How many electrons can the nuclei of GeH₄ hold?

Nuclei are fixed anywhere in the continuum: one of charge 32 and four of charge 1. H is the nonrelativistic Coulomb Hamiltonian of N electrons, and E the bottom of its spectrum. Bound the largest N for which E is an eigenvalue.

The upper bounds in step 2 and the final percentages are rounded up.

1. Lieb's argument. Let φ = Σ μₖ/dₖ, with dₖ the distance to nucleus k and weights μₖ that sum to 1. Let ψ be a normalizable ground state, and take the inner product of (H − E)ψ = 0 with φ(rᵢ)⁻¹ψ, the weight being cut off far away if need be. The Hamiltonian without particle i is at least E, and the kinetic term is positive, as φ is superharmonic. Summing over i, the weighted repulsion averages less than the weighted attraction. Electron i's share in nucleus k is gᵢₖ = μₖ/(dᵢₖφᵢ) ≤ 1, and Gₖ = Σᵢ gᵢₖ, so the attraction is Σ ZₖGₖ/μₖ. A pair's weight is 1/φᵢ + 1/φⱼ = Σₖ gᵢₖgⱼₖ(dᵢₖ + dⱼₖ)/μₖ, and dᵢₖ + dⱼₖ ≥ rᵢⱼ, so the repulsion is at least Σ (Gₖ² − Gₖ)/(2μₖ). With cₖ = 2Zₖ + 1, some positions of the electrons therefore have Σ (Gₖ − cₖ/2)²/μₖ < Σ cₖ²/(4μₖ). Here Σ Gₖ = N and Σ cₖ = 65 + 4·3 = 77, so Cauchy–Schwarz gives 2N < 77 + √(Σ cₖ²/μₖ).

2. The weights.
Equal, with μ = 1/5 for charge 32 and 1/5 for charge 1: Σ cₖ²/μₖ = 65²·5 + 4·3²·5 = 21305, so N < 111.49.
In proportion to Zₖ, with μ = 8/9 for charge 32 and 1/36 for charge 1: Σ cₖ²/μₖ = 65²·9/8 + 4·3²·36 = 48393/8, so N < 77.39.
In proportion to cₖ, with μ = 65/77 for charge 32 and 3/77 for charge 1: Σ cₖ²/μₖ = 65²·77/65 + 4·3²·77/3 = 5929, so N < 77.

3. From below. By Newton's theorem, one more electron in a spherical shell of large radius R feels at least the net charge of the rest, while its kinetic energy falls as 1/R² (Zhislin). The last electron sees a net charge 37 − N, so every N ≤ 36 is bound.

Result: the largest N is between 36 and 76, an excess of at most 112% of the nuclear charge.

Second case. How many electrons can the nuclei of SnCl₄ hold? Nuclei are fixed anywhere in the continuum: one of charge 50 and four of charge 17.

1. Lieb's argument. Here Σ Gₖ = N and Σ cₖ = 101 + 4·35 = 241, so Cauchy–Schwarz gives 2N < 241 + √(Σ cₖ²/μₖ).

2. The weights. Equal, with μ = 1/5 for charge 50 and 1/5 for charge 17: Σ cₖ²/μₖ = 101²·5 + 4·35²·5 = 75505, so N < 257.90.
In proportion to Zₖ, with μ = 25/59 for charge 50 and 17/118 for charge 17: Σ cₖ²/μₖ = 101²·59/25 + 4·35²·118/17 ≈ 58086.12, so N < 241.01.
In proportion to cₖ, with μ = 101/241 for charge 50 and 35/241 for charge 17: Σ cₖ²/μₖ = 101²·241/101 + 4·35²·241/35 = 58081, so N < 241.

3. From below. The last electron sees a net charge 119 − N, so every N ≤ 118 is bound.

Result: the largest N is between 118 and 240, an excess of at most 104% of the nuclear charge.

Third case. How many electrons can the nuclei of XeF₄ hold? Nuclei are fixed anywhere in the continuum: one of charge 54 and four of charge 9.

1. Lieb's argument. Here Σ Gₖ = N and Σ cₖ = 109 + 4·19 = 185, so Cauchy–Schwarz gives 2N < 185 + √(Σ cₖ²/μₖ).

2. The weights. Equal, with μ = 1/5 for charge 54 and 1/5 for charge 9: Σ cₖ²/μₖ = 109²·5 + 4·19²·5 = 66625, so N < 221.56.
In proportion to Zₖ, with μ = 3/5 for charge 54 and 1/10 for charge 9: Σ cₖ²/μₖ = 109²·5/3 + 4·19²·10 = 102725/3, so N < 185.03.
In proportion to cₖ, with μ = 109/185 for charge 54 and 19/185 for charge 9: Σ cₖ²/μₖ = 109²·185/109 + 4·19²·185/19 = 34225, so N < 185.

3. From below. The last electron sees a net charge 91 − N, so every N ≤ 90 is bound.

Result: the largest N is between 90 and 184, an excess of at most 105% of the nuclear charge.